Bounds from concavity in the Hubbard model with exchange on a two-dimensional net with four-rings, hexagons and three sites per cell at n = 1

Spin-½ electrons move on an infinite two-dimensional lattice with sites A, B and C in each cell. Each cell's bonds, with the far end's cell offset in brackets, are of five types:
  α: A–C
  β: B–C
  γ: A–B(0,1)
  δ: C–C(0,1)
  ζ: B–C(1,1)
Coordination numbers are 2 for A, 3 for B, and 5 for C.

  H = Σ_bonds [−t T_ij + J S_i·S_j] + Σ_sites (U/2) q_i²,

with T_ij = Σ_σ (c†_iσ c_jσ + h.c.), q_i = n_i − 1 and S_i the spin at i. Here t = 1, J = −0.4 and U = 10. There is n = 1 electron per site, and e is the ground-state energy per site. What do energy bounds at other values of U prove about w = ⟨∂H/∂U⟩ per site, in any ground state at U = 10?

Bounds on e and w are rounded outwards (lower ones down, upper ones up), and a tiny safety margin can shift even round values. Gaps come from the printed numbers.

Here w = (1/6)⟨q_i² on A⟩ + (1/6)⟨q_i² on B⟩ + (1/6)⟨q_i² on C⟩, averaged over equivalent terms. The ground state at U = 10 is a trial state at any other U, so e(U) ≤ e(10) + (U − 10)w. A lower bound at a larger U therefore limits w from below, and one at a smaller U from above.

Lower bounds come from Anderson's argument. In a symmetry-averaged state equivalent terms have equal means, so one cell of H has the same mean as any cluster operator h with the same total coefficient for each type of term. That mean is at least the lowest level of h over all particle numbers, or the sum of these if several clusters share h. The coefficients are optimized on the sites A00 C00 B01 C01 (I) and A00 B01 C01 C12 (II), and then on B00 A10 C10 A11 B11 C11 C12, there with T_ij and S_i·S_j allowed on further pairs, in 1 s a point. Sites are named by position, so B10 is site B of cell (1,0). Upper bounds are from mean-field states or strips in matrix-product states of bond dimension up to 64. The gap between the two is given relative to the energy that the upper bound gains over uncorrelated sites, filled at random so as to minimize just the on-site terms. These have energy 0.

At U = 10, with sites numbered from 1 as listed, the coefficients on four sites round to
  h on I = −T_12 − 0.35 T_34 − 0.57 T_13 − T_24 − 0.4 S_1·S_2 − 0.08 S_3·S_4 − 0.12 S_1·S_3 − 0.4 S_2·S_4 + 4.57 q_1² − 0.03 q_3² + 2.23 q_2² + 1.92 q_4².
  h on II = −0.65 T_23 − 0.43 T_12 − T_24 − 0.32 S_2·S_3 − 0.28 S_1·S_2 − 0.4 S_2·S_4 + 0.43 q_1² + 5.03 q_2² − 0.02 q_3² + 0.87 q_4².
With 0, 1, 2, … electrons the lowest levels are about 8.69, 3.64, 0.59, −0.885, −0.887, −0.885, 0.59, 3.64, 8.69 on I; 6.31, 0.94, −0.17, −0.578, −0.580, −0.578, −0.17, 0.94, 6.31 on II. The proved minima give e ≥ [−0.8866 − 0.5796]/3 ≥ −0.489. A separate certificate, not shown, has less rounded coefficients, and its own minima over all particle numbers give −0.488.

At U = 20, the coefficients on four sites round to
  h on I = −T_12 − 0.4 T_34 − 0.5 T_13 − T_24 − 0.4 S_1·S_2 − 0.212 S_3·S_4 − 0.296 S_1·S_3 − 0.4 S_2·S_4 + 7.744 q_1² − 0.039 q_3² + 4.753 q_2² + 4.544 q_4².
  h on II = −0.6 T_23 − 0.5 T_12 − T_24 − 0.188 S_2·S_3 − 0.104 S_1·S_2 − 0.4 S_2·S_4 + 2.256 q_1² + 10.039 q_2² − 0.003 q_3² + 0.706 q_4².
The levels are about 17.00, 8.90, 3.39, −0.326, −0.327, −0.326, 3.39, 8.90, 17.00 on I; 13.00, 2.79, 0.53, −0.172, −0.173, −0.172, 0.53, 2.79, 13.00 on II. The proved minima give e ≥ [−0.3271 − 0.1731]/3 ≥ −0.167.

The table's other lower bounds, including all those on 7 sites, come from separate certificates that are not shown. Unless stated otherwise, what follows uses the better lower bound in each row.
U | lower bound, 4 sites | lower bound, 7 sites | upper bound | gap
0 | −1.793 | −1.651 | – | –
2.5 | −1.293 | −1.100 | – | –
5 | −0.934 | −0.722 | −0.470 | 54%
7.5 | −0.673 | −0.475 | – | –
10 | −0.488 | −0.316 | −0.170 | 86%
15 | −0.268 | −0.167 | – | –
20 | −0.167 | −0.167 | −0.166 | 0.60%
30 | −0.167 | −0.167 | – | –
40 | −0.167 | −0.167 | – | –

The chords from U = 10 are:
  to 0: w ≤ (−0.170 + 1.651)/10 ≤ 0.149
  to 2.5: w ≤ (−0.170 + 1.100)/7.5 ≤ 0.124
  to 5: w ≤ (−0.170 + 0.722)/5 ≤ 0.111
  to 7.5: w ≤ (−0.170 + 0.475)/2.5 ≤ 0.122
  to 15: w ≥ (−0.167 + 0.170)/5 ≥ 0.000
  to 20: w ≥ (−0.167 + 0.170)/10 ≥ 0.000
  to 30: w ≥ (−0.167 + 0.170)/20 ≥ 0.000
  to 40: w ≥ (−0.167 + 0.170)/30 ≥ 0.000
So 0.000 ≤ w ≤ 0.111, from U = 15 and 5. The trial state has 0.033 (uncertified). With four sites the range is 0.000 to 0.150. The short chord to 7.5 is not the best, and over so small a step the gap 0.146 amounts to 0.058 in w. The lower limit adds nothing to the obvious w ≥ 0.

At U = 5 the best chords go to 10 and 0: w ≥ (−0.316 + 0.470)/5 ≥ 0.030 and w ≤ (−0.470 + 1.651)/5 ≤ 0.237, against 0.106 in the trial state.
At U = 20 the best chords go to 40 and 15: w ≥ (−0.167 + 0.166)/20 ≥ −0.001 and w ≤ (−0.166 + 0.167)/5 ≤ 0.001, against 0.000 in the trial state.
Thus w falls by at least 0.029 from U = 5 to 20. Concavity also fills in the table: e(12.5) is at least the average of −0.316 and −0.167, so at least −0.242, and at most −0.170 + 2.5 × (0.111) ≤ 0.108.